A quadrilateral in the magnetic field B = 1

The vertices are (0, 0), (8, 0), (9, 3) and (1, 3). Bound the lowest eigenvalue λ₁ of the continuum (−i∇ − A)², with curl A = B and hard walls.

Bounds, including that on |A|, are rounded outwards (lower ones down, upper ones up). Percentages come from the printed bounds.

The flux is 1×24/2π = 3.82 quanta. Take A = B(−0.9y + 1.3, 0.1x − 0.5).

corner | A/B | squared
(0, 0) | (1.3, −0.5) | 1.94
(8, 0) | (1.3, 0.3) | 1.78
(9, 3) | (−1.4, 0.4) | 2.12
(1, 3) | (−1.4, −0.4) | 2.12

So |A| ≤ 1.46B, and by the triangle inequality no √λₙ moves faster than 1.46 per unit of B. If the bound so carried for level n exceeds Ritz value n − 1, Lehmann–Goerisch restores tight lower bounds below n. Each step thus spends at least one level. At B = 0, where Lehmann–Goerisch starts the chain from Liu's bound on a higher level, 1.2553 ≤ λ₁ ≤ 1.2554. Each row carries one bound to the next field, checks it against the Ritz value below it, and encloses λ₁ there.

at the old B | new B | carried bound | Ritz | λ₁
λ₂₁ ≥ 13.77 | 0.07 | (√13.77 − 0.1022)² ≥ 13.02 | λ₂₀ ≤ 12.91 | 1.256 to 1.257
λ₁₉ ≥ 12.77 | 0.13 | (√12.77 − 0.0876)² ≥ 12.15 | λ₁₈ ≤ 12.07 | 1.259 to 1.260
λ₁₈ ≥ 11.98 | 0.17 | (√11.98 − 0.0584)² ≥ 11.57 | λ₁₇ ≤ 11.42 | 1.262 to 1.263
λ₁₇ ≥ 11.31 | 0.23 | (√11.31 − 0.0876)² ≥ 10.72 | λ₁₆ ≤ 10.61 | 1.268 to 1.269
λ₁₃ ≥ 10.01 | 0.39 | (√10.01 − 0.2336)² ≥ 8.586 | λ₁₂ ≤ 8.492 | 1.293 to 1.294
λ₁₁ ≥ 8.340 | 0.54 | (√8.340 − 0.219)² ≥ 7.123 | λ₁₀ ≤ 7.064 | 1.328 to 1.329
λ₁₀ ≥ 7.051 | 0.61 | (√7.051 − 0.1022)² ≥ 6.518 | λ₉ ≤ 6.475 | 1.348 to 1.349
λ₉ ≥ 6.461 | 0.69 | (√6.461 − 0.1168)² ≥ 5.880 | λ₈ ≤ 5.811 | 1.373 to 1.374
λ₈ ≥ 5.805 | 0.73 | (√5.805 − 0.0584)² ≥ 5.526 | λ₇ ≤ 5.446 | 1.387 to 1.388
λ₇ ≥ 5.443 | 0.8 | (√5.443 − 0.1022)² ≥ 4.976 | λ₆ ≤ 4.956 | 1.414 to 1.415
λ₆ ≥ 4.950 | 0.87 | (√4.950 − 0.1022)² ≥ 4.505 | λ₅ ≤ 4.443 | 1.442 to 1.443
λ₅ ≥ 4.440 | 1 | (√4.440 − 0.1898)² ≥ 3.676 | λ₄ ≤ 3.306 | 1.50052 to 1.50054

After 12 steps with 701 quintic functions (2.7 s), 1.50052 ≤ λ₁ ≤ 1.50054, a width of 0.0082% of the magnetic shift, which is about 1.50054 − 1.2553 = 0.24524. Also 1.867 ≤ λ₂ ≤ 1.868 and 2.472 ≤ λ₃ ≤ 2.473. The Landau bound λ₁ ≥ B reaches 67% of λ₁, and the diamagnetic bound, which is the field-free 1.2553, reaches 84%. Uncertified, the field-free state has the position covariance C ≈ [2.04, 0.013; 0.013, 0.294], so its shift B² det C/tr C ≈ 0.257 in the best linear gauge is 1.05 times the true one.